Counting the levels of CB¹⁰⁺ under −50/9 at R = 3

An electron in ℝ³ has H = −½Δ − 6/r_A − 5/r_B in atomic units, with A and B fixed 3 apart. How many states, not counting spin, lie below E = −50/9?

Intervals for energies are rounded outwards (lower ends down, upper ends up). The percentage comes from the printed numbers.

The united atom, of charge 11, has n < 33/10 there, or 1 + 4 + 9 = 14 states. Separate atoms, each shifted by the other charge over R, have 1 + 4 = 5 on A under −35/9 and 1 on B under −32/9. The classical phase space holds 5.71. None of this is a proof.

With ξ = (r_A+r_B)/3, η = (r_B−r_A)/3 and axial angular momentum ±m, 2r_Ar_B(H + 50/9) splits into
X = −∂(ξ²−1)∂ + m²/(ξ²−1) + 25(ξ²−1) − 33ξ and Y = −∂(1−η²)∂ + m²/(1−η²) + 25(1−η²) − 3η.
Its positive prefactor keeps the number of negative directions, so each pair of eigenvalues with αᵢ + βⱼ < 0 is one level under −50/9, whose united-atom name has l = j+m and n = i+l+1. On Laguerre and Legendre series X and Y are diagonal plus squares. Dropping all squares gives αᵢ ≥ 10(2i+m+1) − m²/4 − 40.59 and βⱼ ≥ l(l+1) − 3. Keeping the squares among the first N and L coefficients raises these floors, and setting the other coefficients to zero gives ceilings. That brackets the number of levels at each m:
N | L | m=0 | m=1 | m≥2 | states | time
0 | 0 | 0–10 | 0–5 | 0–2 | 0–24 | 1 ms
2 | 3 | 3–8 | 1–3 | 0 | 5–14 | 3 ms
3 | 5 | 4–5 | 1 | 0 | 6–7 | 3 ms
4 | 7 | 4–5 | 1 | 0 | 6–7 | 4 ms
5 | 9 | 4 | 1 | 0 | 6 | 4 ms

Here are the eigenvalues, each certified to a unit in its last place, and the last β with which each α has a negative sum. All of them grow with m, so the first empty m ends the list.
m = 0: α = −25.60, −7.91, 13.78, …; β = 6.27, 11.58, 21.70, 25.74, …. −25.60 pairs up to 21.70 (1sσ to 3dσ); −7.91 pairs up to 6.27 (2sσ).
m = 1: α = −17.9, 2.0, …; β = 15.4, 19.9, …. −17.9 pairs up to 15.4 (2pπ).
m = 2: α = −10.0, …; β = 24.3, …. No sum is negative.
That makes exactly 4 + 2×(1) = 6 states.

Compared with the united atom, 3sσ, 3pσ, 3pπ, 3dπ and 3dδ have risen above −50/9. The last level in is 2sσ, in [−5.928, −5.927], and the first out is 4fσ, in [−5.520, −5.519]. Phase space was 4.8% too low.

At R = 1.5, X's last terms become 6.25(ξ²−1) − 16.5ξ, and Y's 6.25(1−η²) − 1.5η.
m = 0: α = −14.5, −6.3, 5.5, …; β = 2.7, 5.0, 9.4, 15.2, …. −14.5 pairs up to 9.4 (1sσ to 3dσ); −6.3 pairs up to 5.0 (2sσ, 3pσ).
m = 1: α = −11.7, −1.3, …; β = 6.6, 9.6, 15.4, …. −11.7 pairs up to 9.6 (2pπ, 3dπ).
m = 2: α = −8.6, …; β = 11.2, …. No sum is negative.
That makes exactly 5 + 2×(2) = 9 states. From R = 3, the list gains 3dπ and 3pσ.